The local spin of P in HPCl⁻ from energy bounds alone

HPCl⁻ lies in the yz plane, with z pointing from P to Cl and H on the +y side. It has P–H = 1.45 Å, P–Cl = 2.25 Å and ∠HPCl = 93°. Ĥ is the Coulomb Hamiltonian of 14 electrons (20 more are frozen) in 9 orbitals: 9a′² 10a′² 11a′² 3a″² 12a′² 13a′² 4a″² of Hartree–Fock (RHF) in aug-cc-pVDZ, and the 2 virtual combinations closest to the STO-3G space. Its rounded integrals define a finite-basis problem, not the continuum one. Energies are in mEh, with totals counted from E(RHF) = −800.846 Eh. The Fock levels are 9a′ −862 (93% on Cl), 10a′ −556 (67% on P), 11a′ −304 (54% on Cl), 3a″ −261 (94% on Cl), 12a′ −259 (85% on Cl), 13a′ −193 (51% on P), 4a″ −71 (92% on P), 14a′ 411 (78% on P) and 15a′ 633 (57% on P). Percentages are uncertified weights of orbitals on atoms and, below, of vectors in excitations i → a of the RHF determinant (only the largest are listed).

ψ is the lowest of 302 ¹A′ states (in Cs), and A is the local spin of P, S² of the electrons in its valence atomic orbitals. Operators are projected on these states. Atomic orbitals are the valence STO-3G functions, projected on the active orbitals and Löwdin-orthogonalized. Enclose ⟨A⟩ in ψ from the concavity of the lowest energy of Ĥ + λA, using a sharp floor under the second level and these trial states, found anew at each λ in fixed orbitals: Ritz vectors in the Hartree–Fock determinant's Krylov spaces. Bounds are rounded outwards. Widths are taken from the printed bounds; other table entries, intermediate steps and diagnostics use unrounded values.

As exceptions, the worked example's bounds on ⟨A⟩, its δ, each λ* and ratios quoted in the text come from the printed numbers. The Ritz bound U is rounded up, and Temple's L down.

The RHF value is 0.627. A's spectrum lies between A₋ = 0 and A₊ = 2. With ψ as a trial state, the lowest ¹A′ level of Ĥ + λ(A − 0.63) obeys E₀(λ) ≤ E₀(0) + λ(⟨A⟩ − 0.63). So ⟨A⟩ is enclosed by a Ritz bound U ≥ E₀(0) and Temple's L = E − σ²/(β − E) ≤ E₀(±λ), where E and σ are a trial state's mean energy and spread. β is the second level (at λ = 0, 87% 13a′ → 14a′) rounded down, and is proved by an untimed Cholesky factorization after lifting the lowest state. λ is in mEh.

Krylov 4 (4 functions) has U = −28.654. At λ = 50, L = −23.6148 − 11.665²/(279 + 23.6148) ≈ −24.065, so ⟨A⟩ ≥ 0.63 + (−24.065 + 28.654)/50 ≈ 0.721. At λ = −20, L = −31.4041 − 17.098²/(273 + 31.4041) ≈ −32.365, so ⟨A⟩ ≤ 0.63 + (−28.654 + 32.365)/20 ≈ 0.816.
λ | E | σ | β | L | ⟨A⟩
−100 | −47.096 | 30.8 | 242 | −50.377 | ≤ 0.848
−50 | −36.375 | 21.7 | 265 | −37.944 | ≤ 0.816
−20 | −31.404 | 17.1 | 273 | −32.365 | ≤ 0.816
−10 | −29.975 | 15.8 | 275 | −30.792 | ≤ 0.844
−5 | −29.301 | 15.2 | 276 | −30.057 | ≤ 0.911
0 | −28.655 | 14.6 | 276 | −29.358 | –
10 | −27.442 | 13.6 | 277 | −28.054 | ≥ 0.690
20 | −26.334 | 12.8 | 278 | −26.876 | ≥ 0.718
50 | −23.615 | 11.7 | 279 | −24.065 | ≥ 0.721
100 | −20.996 | 12.8 | 275 | −21.554 | ≥ 0.701
200 | −22.207 | 16.4 | 261 | −23.152 | ≥ 0.657

Summed over excited states, the uncertified curvature −E₀″(0) is χ = 2×0.294²/449 (58% 11a′ → 14a′) + 2×0.201²/798 (39% 13a′² → 14a′ 15a′) + 2×0.201²/832 (35% 10a′ → 15a′) + 2×0.145²/911 (20% 9a′ → 14a′) + … ≈ 0.00113. If the uncertainty δ = U − L(0) = 0.704 and χ stayed constant, ±λ would give a width of 2δ/λ + χλ, which is least, 0.080, at λ* = √(1.408/0.00113) ≈ 35. Of the actual 0.095, rounding aside, about 46% comes from the errors of L, 41% from curvature and the rest from the error of U. Upper bounds E cannot replace L: doing so at λ = ±2 would claim [0.7555, 0.7577], and miss the true 0.7594.

For each trial space, trying round λ in a range set by λ*, the excitation gap and A's spread, and with the width in units of 0.132, the distance from RHF's 0.627 to the uncertified true 0.759:
trial | dimension | ms each | δ | λ* | best λ tried | lower | upper | width
RHF | 1 | <0.1 | 130 | 480 | 200, −100 | 0.2 | A₊ | 14
Krylov 2 | 2 | 0.6 | 11 | 140 | ±100 | 0.61 | 1.02 | 3.1
Krylov 4 | 4 | 0.9 | 0.70 | 35 | 50, −20 | 0.721 | 0.816 | 0.72
Krylov 6 | 6 | 1 | 0.12 | 15 | ±20 | 0.743 | 0.779 | 0.27
Krylov 8 | 8 | 2 | 0.011 | 4.4 | ±5 | 0.754 | 0.765 | 0.083
Krylov 12 | 12 | 2 | 0.00011 | 0.44 | ±0.5 | 0.75893 | 0.75994 | 0.0077

From Krylov 4 to Krylov 12, δ shrinks 6400-fold and the width 94-fold. The RHF value, 0.626788, is first excluded by Krylov 4, and Krylov 12 proves that correlation in this space raises ⟨A⟩ by 0.13214 to 0.13316.

Varying P–Cl, with new orbitals but λ kept near its best value above, Krylov 12 gives:
P–Cl | RHF value | β − U | δ | λ | lower | upper
2.00 Å | 0.66 | 381 | 2.4×10⁻⁵ | ±0.2 | 0.78414 | 0.78458
2.25 Å | 0.63 | 305 | 0.00011 | ±0.5 | 0.75893 | 0.75994
2.60 Å | 0.56 | 244 | 0.0010 | ±1 | 0.6883 | 0.6918
3.00 Å | 0.49 | 190 | 0.0053 | ±2 | 0.5868 | 0.5944
3.60 Å | 0.41 | 149 | 0.0072 | ±2 | 0.4886 | 0.4970

So ⟨A⟩ falls at each step from 2.00 Å to 3.60 Å.